Rydberg blockade on a 6×2 array, at detuning Δ = 0.5

12 atoms sit on a square grid of spacing 1:
  1  2
  3  4
  5  6
  7  8
  9 10
 11 12
A radius of 1.2 blockades 16 pairs: 1–2, 1–3, 2–4, 3–4, 3–5, 4–6, 5–6, 5–7, 6–8, 7–8, 7–9, 8–10, 9–10, 9–11, 10–12, 11–12. No such pair may be doubly excited. In units of half the Rabi frequency, H = −Σ σˣᵢ − Δk on the allowed configurations, where k counts excited atoms and Δ = 0.5. Bound the lowest energy E₀.

Bounds, including those on Hψ/ψ, ⟨k⟩ and the cliques' levels, are rounded outwards (lower ones down, upper ones up). Widths come from the printed bounds.

Keeping the blockade only inside the cliques {1,2}, {3,4}, {5,7}, {6,8}, {9,11}, {10,12} enlarges the space, which can only lower the energy. Each clique is then a superatom whose drive grows as √size, with lowest level −(0.5 + √(0.25 + 4×2))/2 > −1.687, so E₀ ≥ −6×1.687 = −10.122.

Off-diagonal elements are ≤ 0, so E₀ ≥ min Hψ/ψ for any ψ > 0 (Barta). The N(k) configurations with k excitations leave at most F(k) atoms free to be excited. Take ψ = 0.84ᵏ. Then Hψ/ψ (last column) is lowest for an excited set that leaves the most free:
k | N | such a set | its free atoms | F | −k/0.84 − 0.5k − 0.84F ≥
0 | 1 | {} | {1…12} | 12 | −10.08
1 | 12 | {1} | {4…12} | 9 | −9.26
2 | 50 | {1,4} | {5,7…12} | 7 | −9.27
3 | 88 | {1,4,5} | {8…12} | 5 | −9.28
4 | 66 | {1,4,5,8} | {9,11,12} | 3 | −9.29
5 | 20 | {1,4,5,8,9} | {12} | 1 | −9.3
6 | 2 | {1,4,5,8,9,12} | {} | 0 | −10.15
So this ψ gives E₀ ≥ −10.15. From above, ψ = 0.8ᵏ weights the rows by N×0.64ᵏ ≈ 1, 7.68, 20.5, 23.1, 11.1, 2.15, 0.137. The unrounded weights give ⟨k⟩ ≥ 2.648, so E₀ ≤ −(0.5 + 2/0.8)⟨k⟩ ≤ −7.94.

Now let ψ be any function of k. Barta gives E₀ ≥ −9.3 if every ratio r(k) = ψ(k+1)/ψ(k) has F(k)r(k) ≤ 9.3 − 0.5k − k/r(k−1). Rounding each down:
  r(0) = 9.3/12 → 0.775
  r(1) = (9.3 − 0.5 − 1/0.775)/9 → 0.834
  r(2) = (9.3 − 1 − 2/0.834)/7 → 0.843
  r(3) = (9.3 − 1.5 − 3/0.843)/5 → 0.848
  r(4) = (9.3 − 2 − 4/0.848)/3 → 0.861
  r(5) = (9.3 − 2.5 − 5/0.861)/1 → 0.992
and finally 9.3 − 3 − 6/0.992 ≈ 0.25 ≥ 0. This is a tridiagonal eigenproblem with squared off-diagonals (k+1)F(k) = 12, 18, 21, 20, 15, 6. Rayleigh's upper bound replaces F(k) by its mean (k+1)N(k+1)/N(k), giving 12, 2²×50/12 ≈ 16.7, 3²×88/50 ≈ 15.8, 4²×66/88 ≈ 12.0, 5²×20/66 ≈ 7.58, 6²×2/20 ≈ 3.60.

Barta's and Rayleigh's bounds, each optimized separately, with parameters counted after symmetry and widths relative to the 5.1458 that driving provably gains below −3:
  ψ(k), from the two tridiagonal eigenvalues (6 parameters): [−9.2942, −7.9905], 25%
  a factor per excited atom (3 parameters): [−10.1169, −7.9482], 42%
  × a function of k (8 parameters): [−9.2889, −7.9923], 25%
  × a factor per free atom (11 parameters): [−8.3998, −8.1144], 5.5%
  × pair factors at distance 2 in the blockade graph (15 parameters): [−8.3267, −8.1199], 4.0%
  eigenvector (all 239 configurations): [−8.1459, −8.1458]

Eigenvectors also give E₀ ≥ −7.4483 at Δ = 0.25 and −8.9532 at 0.75. By concavity in Δ, the ground state's ⟨k⟩ lies between 4(8.1458 − 7.4483) = 2.79 and 4(8.9532 − 8.1458) = 3.2296.